Free energy of a spin-2 Heisenberg cluster of five sites

Quantum spins a, b, c, d, e of size 2 have H = ΣJ S·S′ = a·b + a·e + b·c + b·d + b·e + c·d + d·e. With ħ and Boltzmann's constant 1, bound F = −T ln Z at T = 3.

Bounds are rounded outwards (lower ones down, upper ones up), and the gaps between them come from the printed numbers.

There are 5⁵ = 3125 states. With X = S(S + 1) = 6, the means mₙ of Hⁿ over them are m₁ = 0, m₂ = ΣJ²XX′/3 = (7×6²)/3 = 84 and, with three triangles, abe, bcd and bde, m₃ = (2/3)ΣΠ(JX) − ΣJ³XX′/6 = (2/3)(3×216) − 252/6 = 390. Exact integer traces give the next ones as 104952/5, 257910, 8711424, 164704638.

Adding angular momenta, (a·b + a·e + b·e) ≥ −9, (b·c + b·d + c·d) ≥ −9 and d·e ≥ −6, so H ≥ −24. Parallel spins give the ceiling 28.

Z/3125 is the mean over the spectrum of φ(x) = exp(−(1/3)x), whose derivatives alternate in sign. A Gauss, Radau or Lobatto rule replaces the spectrum by a few weighted nodes with the same first K moments. It fixes none, one or both of those two ends as nodes, and the others are the roots of an orthogonal polynomial. By Hermite's remainder it overestimates Z if it has a node at −24, and otherwise underestimates it.
K = 2: Radau gives (7/55) φ(−24) + (48/55) φ(7/2) ≈ 379.4 + 0.3, so F ≥ −41.960.
   Radau gives (28/31) φ(−3) + (3/31) φ(28) ≈ 2.4552 + 9×10⁻⁶, so F ≤ −26.836.
K = 3: Lobatto gives 0.06550 φ(−24) + 0.8755 φ(−9/98) + 0.05901 φ(28) ≈ 195.25 + 0.90 + 5×10⁻⁶, so F ≥ −39.979.
   Gauss, from the roots of 14x² − 65x − 1176, gives 0.6228 φ(−7.133) + 0.3772 φ(11.78) ≈ 6.714 + 0.007, so F ≤ −29.857.
K = 4: Radau, from the roots of 7040x² − 73098x − 449917, gives 0.02639 φ(−24) + 0.7187 φ(−4.341) + 0.2549 φ(14.72) ≈ 78.67 + 3.05 + 0.002, so F ≥ −37.352.
   Radau, from the roots of 19950x² + 48818x − 1251471, gives 0.4593 φ(−9.238) + 0.5138 φ(6.791) + 0.02693 φ(28) ≈ 9.99 + 0.05 + 2×10⁻⁶, so F ≤ −31.061.
K = 5: Lobatto, from the roots of x² − 2.473x − 63.18, gives 0.013465 φ(−24) + 0.5724 φ(−6.808) + 0.3940 φ(9.281) + 0.02013 φ(28) ≈ 40.14 + 5.54 + 0.02 + 2×10⁻⁶, so F ≥ −35.608.
   Gauss, from the roots of x³ − 10.533x² − 200.98x + 494.74, gives 0.30806 φ(−11.247) + 0.5816 φ(2.253) + 0.1103 φ(19.53) ≈ 13.09 + 0.27 + 0.0002, so F ≤ −31.918.
K = 6: Radau, from the roots of x³ − 17.2584x² − 131.149x + 924.576, gives 0.006862 φ(−24) + 0.42682 φ(−8.9476) + 0.4910 φ(4.835) + 0.07532 φ(21.37) ≈ 20.46 + 8.42 + 0.10 + 6×10⁻⁵, so F ≥ −34.242.
   Radau, from the roots of x³ + 0.280864x² − 174.523x − 183.593, gives 0.206769 φ(−12.7973) + 0.5683 φ(−1.057) + 0.2115 φ(13.57) + 0.01345 φ(28) ≈ 14.726 + 0.808 + 0.002 + 1×10⁻⁶, so F ≤ −32.371.

Twenty traces took 7 s. Gaps are relative to −T ln 3125 − F, which is 8.64 at the last row's midpoint, and some odd K are skipped.
K | F ≥ | F ≤ | gap
6 | −34.242 | −32.371 | 22%
7 | −33.399 | −32.589 | 9.4%
8 | −33.042 | −32.710 | 3.8%
9 | −32.862 | −32.751 | 1.3%
10 | −32.812 | −32.772 | 0.46%
12 | −32.7842 | −32.7807 | 0.041%
14 | −32.78177 | −32.78153 | 0.0028%
16 | −32.781601 | −32.781589 | 0.00014%
17 | −32.7815934 | −32.7815912 | 2.5×10⁻⁵%
For the lower bound at K = 6, the bond-by-bond floor −42 gives −41.464, and the floor −19.87 from a certified diagonalization gives −33.465.

The susceptibility has χT = tr M²e^(−H/T)/Z, with M = ΣSᶻ. The same rules bound that trace, on the spectrum weighted by M², and it is divided by the opposite bound on Z. The mean of M² over all states is ΣX/3 = 10, that of M²H is (2/9)ΣJXX′ = 56, and higher powers of H give 1260, 97708/5, 454964, 9695564. With K = 12:
T | F ≥ | F ≤ | χT ≥ | χT ≤
12 | −99.631 | −99.630 | 6.583 | 6.584
6 | −53.678 | −53.677 | 4.801 | 4.802
3 | −32.785 | −32.780 | 3.118 | 3.129
3/2 | −24.65 | −24.26 | 1.43 | 2.94
3/4 | −23.71 | −20.85 | 0.01 | no useful bound